Quadrupole sum rules for the m = 1 state of planar hydrogen with flux 1/4, and the bounds that they give

In atomic units and the continuum, H = −½∇² − 1/r in the plane, with an Aharonov–Bohm flux at the origin that shifts each angular momentum m to m + 1/4 (with solutions regular there), and ψ is its nodeless state with m = 1, of energy E = −8/49. The operator W = (x + iy)² raises its angular momentum by 2. Let w be the weights of the normalized Wψ on the levels of H, continuum included, and ω their energies above E, in units of 2|E|. From the sums t_k = Σw/ωᵏ, bound the weight C in the continuum; and X = Σww′/(ω + ω′), this channel's dispersion sum for two such systems. Bounds are rounded outwards. Widths are taken from the printed bounds; other table entries, intermediate steps and diagnostics use unrounded values.

With s = 4r/7, the reduced radial function of Wψ is g = s^(15/4) e⁻ˢ, with the moments ⟨s⁻²⟩ = 16/195, ⟨s⁻¹⟩ = 4/15, ⟨s⟩ = 17/4, ⟨s²⟩ = 323/16 and ⟨s³⟩ = 6783/64. In its channel, K = (H − E)/(2|E|) acts as K sʲg = [(j + 2)sʲ⁻¹ − ½j(j + 13/2)sʲ⁻²]g. Its lowest levels are ω₁ = ½(1 − (7/15)²) = 88/225 and ω₂ = ½(1 − (7/19)²) = 156/361, and the continuum starts at ½. Since Kg = 2g/s, t₋₁ = 8/15 and t₋₂ = 64/195.

Inverse powers stay polynomial (Dalgarno–Lewis). Matching from the top power down gives K⁻¹g = (5/8 + s/3)g, K⁻²g = (5/6 + 4s/9 + s²/12)g and K⁻³g = (13147/9216 + 13147s/17280 + 491s²/2880 + s³/60)g. So t₁ = 5/8 + 17/12 = 49/24, t₂ = ‖K⁻¹g‖²/‖g‖² = 25/64 + 85/48 + 323/144 = 2537/576, and likewise t₃ = 136417/13824, t₄ = 7536881/331776 and t₅ = 2124289121/39813120. All sums to t₁₈ take 40 ms in exact arithmetic. They are moments in u = 1/ω, which lies between 0 and 225/88. Gauss's rule with k free nodes matches 2k moments, and Radau's, with one more node fixed, matches 2k + 1. If a function's next derivative keeps one sign, so does the error of either.

The continuum is u ≤ 2. Under the weights w, u has mean 49/24 and variance 2537/576 − (49/24)² = 17/72. By Cantelli, C ≤ (17/72)/(17/72 + (1/24)²) = 136/137 ≈ 0.9928. With k = 2, the rule that has a node at 2 puts the rounded weights 0.1550 at 1.080, 0.5266 at 2.000 and 0.3184 at 2.579 (a node may lie outside the spectrum). Its weight below 2, without and with that node, encloses C (Chebyshev–Markov–Stieltjes). The width is that node's weight.
k | last sum used | lower | upper | width/C
1 | t₂ | 0 | 0.993 | 242%
2 | t₄ | 0.155 | 0.682 | 129%
3 | t₆ | 0.217 | 0.617 | 98%
4 | t₈ | 0.217 | 0.616 | 97%
5 | t₁₀ | 0.260 | 0.565 | 74%
6 | t₁₂ | 0.296 | 0.522 | 55%
The closed-form spectrum gives C = 0.409840 to six digits (uncertified).

For X, the kernel uu′/(u + u′) has negative even derivatives in each variable, so Gauss's rule for w is too high. That for wω, with the kernel u²u′²/(u + u′), is too low. One node each gives 1/(2t₋₁) = 15/16 ≤ X ≤ t₁/2 = 49/48. Two nodes for w are the roots of 19/6 − 89u/24 + u², with 0.3200 at 1.333 and 0.6800 at 2.375. So X ≤ 0.3200²×0.66667 + 2×0.3200×0.6800×0.85393 + 0.6800²×1.1875 ≈ 0.9890. For wω they are 0.1994 at 1.151 and 0.3340 at 2.307.
k | last sum used | lower | upper | width/X
1 | t₁ | 0.937 | 1.021 | 8.5%
2 | t₃ | 0.9866 | 0.9890 | 0.24%
3 | t₅ | 0.988166 | 0.988243 | 0.0078%
4 | t₇ | 0.9882162 | 0.9882193 | 0.00031%
5 | t₉ | 0.98821822 | 0.98821838 | 1.6×10⁻⁵%
The closed-form spectrum gives X = 0.988218 to six digits (uncertified).